Bounds on the lowest ²Σu⁺ and ⁴Πg levels of B₂⁷⁺ at R = 0.4 bohr

Three electrons move in the continuum around fixed nuclei: B(1) and B(2) are a distance R apart, where R = 0.4. In atomic units Ĥ = h₁ + h₂ + h₃ + 1/r₁₂ + 1/r₁₃ + 1/r₂₃, with h = −∇²/2 − 5/r_B(1) − 5/r_B(2). Energies omit the nuclear repulsion, 25/0.4 = 62.5. The point group is D∞h, of whose rotations about the z axis only multiples of 45° are used to sort the states. In each of the sectors ²Σu⁺ (transforming like z) and ⁴Πg (transforming like xz), the levels are E₀ ≤ E₁ ≤ …, with each multiplet counted once. Enclose E₀.

Bounds are rounded outwards (lower ones and ρ down, upper ones up). Percentage gaps come from the printed numbers.

The simplest bound unites the centres. With the hydrogen-like g_A = −∇²/2 − 10/r_A, h = (1/2)g_B(1) + (1/2)g_B(2), so dropping the repulsion and filling each g's shells gives at least −112.5 for doublets (1s² 2s) and −75 for quartets (1s 2s 2p). The states of h below −2.47 are counted by the eigenvalues above 1 of its Birman–Schwinger kernel. Expanding that in 1300 Sturmians, with a bound on the rest, shows that eigenvalue number 31 is at most 0.937, so there are only 30: 6×σg + 4×σu + 4×πu + 2×πg + 2×δg + δu + φu. Gaussian orbitals |i⟩ approximate those, and πg + 2×σg + σu + πu more allow for correlation. Bounds on their residuals prove h ≥ Σ eᵢ|i⟩⟨i| − 2.47(1 − P), where P projects on all 37. These are the main ones used below, with their radius about the centre of charge and their e:

orbital | √⟨r²⟩ | e
1σg | 0.309 | −27.567
1σu | 0.439 | −16.689
1πu | 0.645 | −10.720
2σg | 0.893 | −9.022
2σu | 1.2 | −6.386
1πg | 1.1 | −5.668
1δg | 1.2 | −5.319
2πu | 1.5 | −5.022
3σu | 2.2 | −3.433
4σu | 1.9 | −3.167
3πu | 1.9 | −3.156
4πu | 2.6 | −2.898

Without repulsion a configuration has its bare energy, the sum of its e. Bazley's projection restores part of the repulsion: by Cauchy–Schwarz, 1/r₁₂ is at least the operator that is (Q r₁₂ Q)⁻¹ on a set Q of orbital pairs and 0 elsewhere. One use of it is to split Ĥ into pairs, as half the sum of hᵢ + hⱼ + 2/rᵢⱼ. Each term is then above −40.426 (³Σu⁺) as a triplet and −49.279 (¹Σg⁺) as a singlet. That gives (3/4)(−40.426 − 49.279) ≥ −67.279 for doublets, which have on average 3/2 pairs of each kind, and (3/2)(−40.426) ≥ −60.639 for quartets, whose three pairs are all triplets. With the three projected repulsions kept together, a state with an electron outside P is only known to lie above the other two electrons' bound plus that electron's −2.47. That is a ceiling on the bounds, at −52.147 − 2.47 = −54.617 for doublets and −42.318 − 2.47 = −44.788 for quartets. With all pairs in Q, the sectors with the lowest bounds are:

sector | lowest configuration | bare | configurations | E₀ ≥
²Σu⁺ | (1σg)² 1σu | −27.567 − 27.567 − 16.689 = −71.823 | 949 | −64.474
²Πu | (1σg)² 1πu | −27.567 − 27.567 − 10.720 = −65.854 | 1438 | −59.600
²Σg⁺ | (1σg)² 2σg | −27.567 − 27.567 − 9.022 = −64.156 | 984 | −58.635
²Πg | (1σg)² 1πg | −27.567 − 27.567 − 5.668 = −60.802 | 1378 | −55.826
²Δg | (1σg)² 1δg | −27.567 − 27.567 − 5.319 = −60.453 | 1068 | −55.670
⁴Πg | 1σg 1σu 1πu | −27.567 − 16.689 − 10.720 = −54.976 | 656 | −49.947
⁴Σu⁺ | 1σg 1σu 2σg | −27.567 − 16.689 − 9.022 = −53.278 | 410 | −48.910
⁴Σg⁺ | 1σg 1σu 2σu | −27.567 − 16.689 − 6.386 = −50.642 | 387 | −46.804
⁴Πu | 1σg 1σu 1πg | −27.567 − 16.689 − 5.668 = −49.924 | 657 | −46.036
⁴Δu | 1σg 1σu 1δg | −27.567 − 16.689 − 5.319 = −49.575 | 475 | −45.868

The next bare energies in ²Σu⁺ are (1σg)² 2σu at −61.520, (1σg)² 3σu at −58.567 and (1σg)² 4σu at −58.301. The next bare energies in ⁴Πg are 1σg 1σu 2πu at −49.278, 1σg 1σu 3πu at −47.412 and 1σg 1σu 4πu at −47.154. With Q limited to pairs of the lowest orbitals (17 s in all), the ceiling and the first two levels' bounds are:

orbitals | ²Σu⁺ ceiling | E₀ ≥ | E₁ ≥ | ⁴Πg ceiling | E₀ ≥ | E₁ ≥
2 | −55.004 | −65.358 | −58.921 | −44.993 | −53.244 | −47.546
4 | −54.983 | −65.337 | −58.900 | −44.993 | −50.430 | −47.546
5 | −54.921 | −65.236 | −58.838 | −44.963 | −50.384 | −47.516
7 | −54.907 | −65.137 | −57.000 | −44.935 | −50.348 | −47.488
13 | −54.899 | −65.122 | −56.986 | −44.932 | −50.262 | −46.022
18 | −54.878 | −65.065 | −56.917 | −44.916 | −50.235 | −45.999
30 | −54.868 | −65.051 | −56.906 | −44.913 | −50.213 | −45.960
33 | −54.839 | −64.906 | −56.861 | −44.864 | −50.123 | −45.900
37 | −54.617 | −64.474 | −56.549 | −44.788 | −49.947 | −45.752

For a normalized ψ of K symmetrized correlated Gaussians, λ = ⟨Ĥ⟩ is an upper bound and r = (Ĥ − λ)ψ is the residual. If λ < ρ ≤ E₁, then (Ĥ − E₀)(Ĥ − ρ) ≥ 0, which gives Temple's E₀ ≥ λ − ‖r‖²/(ρ − λ). Even with half its kinetic energy, h is certified to stay above −41. So with T the electrons' kinetic energy and any s > 0, Ĥ + c ≥ (T + s)/2 for c = 123 + s/2. Dividing the product by Ĥ + c discounts the residual's short wavelengths, and gives the weighted bound E₀ ≥ λ − μ(ρ + c)/(ρ − λ) for a certified μ ≥ 2⟨r|(T + s)⁻¹|r⟩. Both norms are rounded up far enough to cover the rounding of λ.

²Σu⁺ has ρ = −56.55, s = 20 and c = 133:

K | λ | ‖r‖² | μ | Temple's bound | weighted bound | seconds
4 | −63.367 | 488 | 1.31 | −135.0 | −78.059 | 0.3
8 | −63.810 | 288 | 0.494 | −103.5 | −69.012 | 0.6
16 | −63.994 | 222 | 0.170 | −93.9 | −65.740 | 1.6
32 | −64.051 | 117 | 0.0409 | −79.7 | −64.468 | 4.0
64 | −64.0663 | 56.0 | 0.00817 | −71.52 | −64.1494 | 14
128 | −64.0689 | 22.5 | 0.00127 | −67.07 | −64.0819 | 52
256 | −64.06937 | 10.8 | 0.000218 | −65.51 | −64.07159 | 210

In the last row ρ − λ = 7.51937, so the weighted bound subtracts 0.000218·76.45/7.51937 ≤ 0.00222.

⁴Πg has ρ = −45.76, s = 20 and c = 133 (its Gaussians also reach ⁴Φg, which Bazley's bound puts above −44.788):

K | λ | ‖r‖² | μ | Temple's bound | weighted bound | seconds
2 | −48.653 | 423 | 1.74 | −194.9 | −101.124 | 0.2
4 | −49.245 | 280 | 0.858 | −129.6 | −70.724 | 0.5
8 | −49.660 | 223 | 0.326 | −106.9 | −56.953 | 1.3
16 | −49.795 | 130 | 0.0881 | −82.1 | −51.700 | 3.4
32 | −49.829 | 67.8 | 0.0198 | −66.5 | −50.254 | 10
64 | −49.836 | 39.3 | 0.00472 | −59.48 | −49.938 | 33
128 | −49.8379 | 15.5 | 0.00108 | −53.64 | −49.8611 | 120

In the last row ρ − λ = 4.0779, so the weighted bound subtracts 0.00108·87.24/4.0779 ≤ 0.0232.

Here are the lower bounds together. In brackets is each one's gap to the best upper bound, relative to the ionization energy (the ion's ground energy, from a separate trial function, less this level's upper bound: −51.931 + 64.069 = 12.138 for ²Σu⁺) and the mean electron repulsion (4.942 for ⁴Πg).

method | ²Σu⁺ | ⁴Πg
united centres | −112.5 (399%) | −75 (509%)
bare | −71.823 (64%) | −54.976 (104%)
pairs | −67.279 (26%) | −60.639 (219%)
Bazley, 37 orbitals | −64.474 (3.3%) | −49.947 (2.2%)
Temple | −65.51 (12%) | −53.64 (77%)
weighted | −64.07159 (0.018%) | −49.8611 (0.47%)
E₀ ∈ | [−64.07159, −64.06937] | [−49.8611, −49.8379]

⁴Πg − ²Σu⁺ is in [14.20827, 14.23369], and the first row whose bound on ⁴Πg proves that order is "bare". Adding 62.5 for the centres puts ²Σu⁺ above −1.572, at least 32.900 above separated ground-state B³⁺ + B⁴⁺ (at most −(5 − 5/16)² − 25/2 ≤ −34.472, by a screened 1s² trial function). The lowest doublet is ²Σu⁺, as the same methods give ²Πu ≥ −59.600, ²Σg⁺ ≥ −58.635, ²Πg ≥ −55.826 and at least −55.670 in every other sector. The lowest quartet is ⁴Πg, as the same methods give ⁴Σu⁺ ≥ −48.910, ⁴Σg⁺ ≥ −46.804, ⁴Πu ≥ −46.036 and at least −45.868 in every other sector. The last trial functions have these means, which are not bounds (Σ runs over the electrons or their pairs, and equivalent centres are averaged):

state | kinetic energy | r₁₂ | Σ1/rᵢⱼ | Σ1/r_B(1)
²Σu⁺ | 45.045 | 0.524 | 7.458 | 11.657
⁴Πg | 39.938 | 0.724 | 4.942 | 9.472